Frustrating spins 7/2 on a 5-site fragment of the triangular lattice

All 5 sites have spin s = 7/2. H = Σ J Sᵢ·Sⱼ over 6 bonds:
J = 1 on 1–2, 2–3, 3–4, 3–5
J = x on 2–4, 4–5
As x rises from 0, bound the first point x* at which the ground state's total spin changes.

Bounds are rounded outwards (lower ones down, upper ones up), and the intercepts and slopes of the states' lines are rounded up. Percentages come from the printed bounds.

Write H = A + xB. For x ≤ 0, Lieb–Mattis applies to the sublattices {1,3} and {2,4,5}, of spins 2×7/2 = 7 and 3×7/2 = 21/2, so S = 7/2. Let E be the lowest energy with S = 7/2, and F that of the other 17 sectors. Certified diagonalization (0.2 s) gives, at x = 0:
S | multiplets | energy ≥ | slope ⟨B⟩ ≤
1/2 | 80 | −44.055 | 1.064
3/2 | 154 | −47.485 | 7.695
5/2 | 216 | −50.929 | 15.333
7/2 | 260 | −54.384 | 23.976
9/2 | 280 | −52.996 | 23.460
11/2 | 280 | −51.149 | 22.964
13/2 | 264 | −48.728 | 22.605
The 11 sectors left out have energy ≥ −45.591.

Split B into solvable pieces, with S(…) summing spins:
  S₄·S(2,5) ≥ −(7/2)×(7 + 1) = −28
So B ≥ −28. By Weyl, F ≥ −52.996 − 28x while E's state at x = 0 gives E ≤ −54.383 + 23.976x, so x* ≥ 1.387/51.976 ≥ 0.0266.

E and F are concave, so they lie above their chords and below their states' lines ⟨A⟩ + x⟨B⟩. The spin holds while one of E's lines is under F's chords, and has changed once one of F's lines is under E's chords. A coarse scan first finds the spin changed at x = 0.5, so start there.
x = 0.5: E ≥ −44.807 with line −43.659 − 2.293x, and F ≥ −45.928 (S = 3/2) with line −42.109 − 7.636x.
  −54.383 + 23.976x minus F's chord is −1.387 at 0 and 3.533 at 0.5, so x* ≥ 0.5×1.387/4.92 ≥ 0.14.
  −42.109 − 7.636x minus E's chord is 12.275 at 0 and −1.12 at 0.5, so x* ≤ 0.5×12.275/13.395 ≤ 0.46.
x = 0.3: E ≥ −47.319 with line −54.045 + 22.421x, and F ≥ −46.745 (S = 5/2) with line −50.417 + 12.246x.
  [0, 0.3] is safe: at worst, at 0.3, −47.318 < −46.745.
  −54.045 + 22.421x minus F's chord is −0.5737 at 0.3 and 3.0935 at 0.5, so x* ≥ 0.3 + 0.2×0.5737/3.6672 ≥ 0.33.
  −42.109 − 7.636x minus E's chord is 2.9192 at 0.3 and −1.12 at 0.5, so x* ≤ 0.3 + 0.2×2.9192/4.0392 ≤ 0.45.
x = 0.4: E ≥ −45.338 with line −51.091 + 14.386x, and F ≥ −45.709 (S = 5/2) with line −48.577 + 7.175x.
  −54.045 + 22.421x minus F's chord is −0.5737 at 0.3 and 0.6324 at 0.4, so x* ≥ 0.3 + 0.1×0.5737/1.2061 ≥ 0.347.
  −48.577 + 7.175x minus E's chord is 0.8945 at 0.3 and −0.369 at 0.4, so x* ≤ 0.3 + 0.1×0.8945/1.2635 ≤ 0.371.
x = 0.36: E ≥ −46.0352 with line −53.1561 + 19.7807x, and F ≥ −46.0618 (S = 5/2) with line −49.7298 + 10.1891x.
  −53.1561 + 19.7807x minus F's chord is −0.47689 at 0.3 and 0.026752 at 0.36, so x* ≥ 0.3 + 0.06×0.47689/0.503642 ≥ 0.3568.
  −49.7298 + 10.1891x minus E's chord is 0.64593 at 0.3 and −0.026524 at 0.36, so x* ≤ 0.3 + 0.06×0.64593/0.672454 ≤ 0.3577.

So 0.3568 ≤ x* ≤ 0.3577. The width is 0.25% of the lower end, and Weyl's bound reached 7.5% of that end. To first order in x, S = 5/2 would cross at (−50.929 + 54.384)/(23.976 − 15.333) ≈ 0.400. Classical spins start to cant near 0.333. Further diagonalization finds a ground state with S = 5/2 at x = 0.359; S = 3/2 at x = 0.5; S = 7/2 at x = 1, 1.5, 2, 3, 5 and 10.